Quantum Max Cut on a triangle-free graph with 12 vertices and 16 edges

On 12 qubits, hᵢⱼ = (1 − SWAPᵢⱼ)/2 projects on a singlet. Bound the top eigenvalue λ of Σ hᵢⱼ over the 16 edges 1–2, 1–6, 2–3, 2–9, 2–11, 3–4, 4–5, 5–6, 6–7, 6–10, 7–8, 8–9, 9–10, 9–12, 10–11, 11–12.

Bounds are rounded outwards (lower ones down, upper ones up). Percentages come from the printed bounds, and the share of λ that the matching achieves is rounded down.

Any state's score bounds λ from below. A maximum cut, {1,3,5,7,9,11} | {2,4,6,8,10,12}, misses 6–10, and scores 15/2 as a product state. Singlets on the matching 1–6, 2–3, 4–5, 7–8, 9–12, 10–11 leave 1/4 on the other edges, and score 6 + 10/4 = 8.5.

From above, a star of d edges has Σh ≤ (d+1)/2, so the positive parts of 2⟨h⟩ − 1 form a fractional matching. Its dual, yᵢ + yⱼ ≥ 1 with y = 1 on {2,4,6,7,9,11} (0 elsewhere), gives λ ≤ (16 + 6)/2 = 11.

Squares of Hermitian operators are nonnegative, and expand by h² = h and {hᵢⱼ, hᵢₖ} = (hᵢⱼ + hᵢₖ − hⱼₖ)/2.
  (5 − 3(h₁,₂ + h₂,₃) − (h₂,₉ + h₂,₁₁))² = 25 − 13.5(h₁,₂ + h₂,₃) − 5.5(h₂,₉ + h₂,₁₁) − 4.5h₁,₃ − 1.5(h₁,₉ + h₁,₁₁ + h₃,₉ + h₃,₁₁) − 0.5h₉,₁₁, weight 23
  (3 − 2(h₃,₄ + h₄,₅))² = 9 − 6(h₃,₄ + h₄,₅) − 2h₃,₅, weight 51
  (5 − 2(h₁,₆ + h₅,₆ + h₆,₇ + h₆,₁₀))² = 25 − 10(h₁,₆ + h₅,₆ + h₆,₇ + h₆,₁₀) − 2(h₁,₅ + h₁,₇ + h₁,₁₀ + h₅,₇ + h₅,₁₀ + h₇,₁₀), weight 31
  (6 − 5h₇,₈ − 2h₈,₉)² = 36 − 30h₇,₈ − 15h₈,₉ − 5h₇,₉, weight 9
  (4 − (h₂,₉ + h₈,₉) − 2(h₉,₁₀ + h₉,₁₂))² = 16 − 4.5(h₂,₉ + h₈,₉) − 8(h₉,₁₀ + h₉,₁₂) − 0.5h₂,₈ − (h₂,₁₀ + h₂,₁₂ + h₈,₁₀ + h₈,₁₂) − 2h₁₀,₁₂, weight 39
  (7 − 2h₂,₁₁ − 4(h₁₀,₁₁ + h₁₁,₁₂))² = 49 − 16h₂,₁₁ − 28(h₁₀,₁₁ + h₁₁,₁₂) − 4(h₂,₁₀ + h₂,₁₂) − 8h₁₀,₁₂, weight 11
The weighted sum is ≥ 0, with constant 23×25 + 51×9 + 31×25 + 9×36 + 39×16 + 11×49 = 3296. Dropping non-edges, each coefficient of −h should reach 310:
  1–2: 23×13.5 = 310.5
  1–6: 31×10 = 310
  2–3: 23×13.5 = 310.5
  2–9: 23×5.5 + 39×4.5 = 302, short by 8
  2–11: 23×5.5 + 11×16 = 302.5, short by 7.5
  3–4: 51×6 = 306, short by 4
  4–5: 51×6 = 306, short by 4
  5–6: 31×10 = 310
  6–7: 31×10 = 310
  6–10: 31×10 = 310
  7–8: 9×30 = 270, short by 40
  8–9: 9×15 + 39×4.5 = 310.5
  9–10: 39×8 = 312
  9–12: 39×8 = 312
  10–11: 11×28 = 308, short by 2
  11–12: 11×28 = 308, short by 2
Since h ≤ 1, λ ≤ (3296 + 67.5)/310 = 10.85.

Diagonalization certifies 9.9921 ≤ λ ≤ 9.9922. Measured from the lower end, the stars are 10% off and these squares 8.6%. At level k of a hierarchy, a semidefinite program finds the best sum of squares of degree-k polynomials in Paulis or swaps:
  Pauli level 1 (66 moments): λ ≤ 14.7041, 47% off
  swap level 1 (1551 moments, 2 s): λ ≤ 10.1499, 1.6% off
  Pauli level 2 (1551 moments, 5 s): λ ≤ 10.0391, 0.47% off

Uncertified ⟨h⟩ at swap level 1 (in brackets, the top eigenstate): 0.67 (0.66) on 1–2, 0.67 (0.69) on 1–6, 0.65 (0.66) on 2–3, 0.49 (0.48) on 2–9, 0.50 (0.47) on 2–11, 0.72 (0.71) on 3–4, 0.72 (0.72) on 4–5, 0.65 (0.67) on 5–6, 0.52 (0.51) on 6–7, 0.43 (0.23) on 6–10, 0.87 (0.88) on 7–8, 0.49 (0.46) on 8–9, 0.65 (0.70) on 9–10, 0.70 (0.70) on 9–12, 0.69 (0.75) on 10–11, 0.73 (0.70) on 11–12. The relaxation puts 12.062 on the 36 pairs within {1,2,6…12}, where a total spin ≥ 1/2 allows (9 − 1)(9 + 3)/8 = 12. That constraint alone gives 10.1462, closing 2% of the gap.

By the printed squares alone, the matching achieves 8.5/10.85 ≥ 78.3% of λ.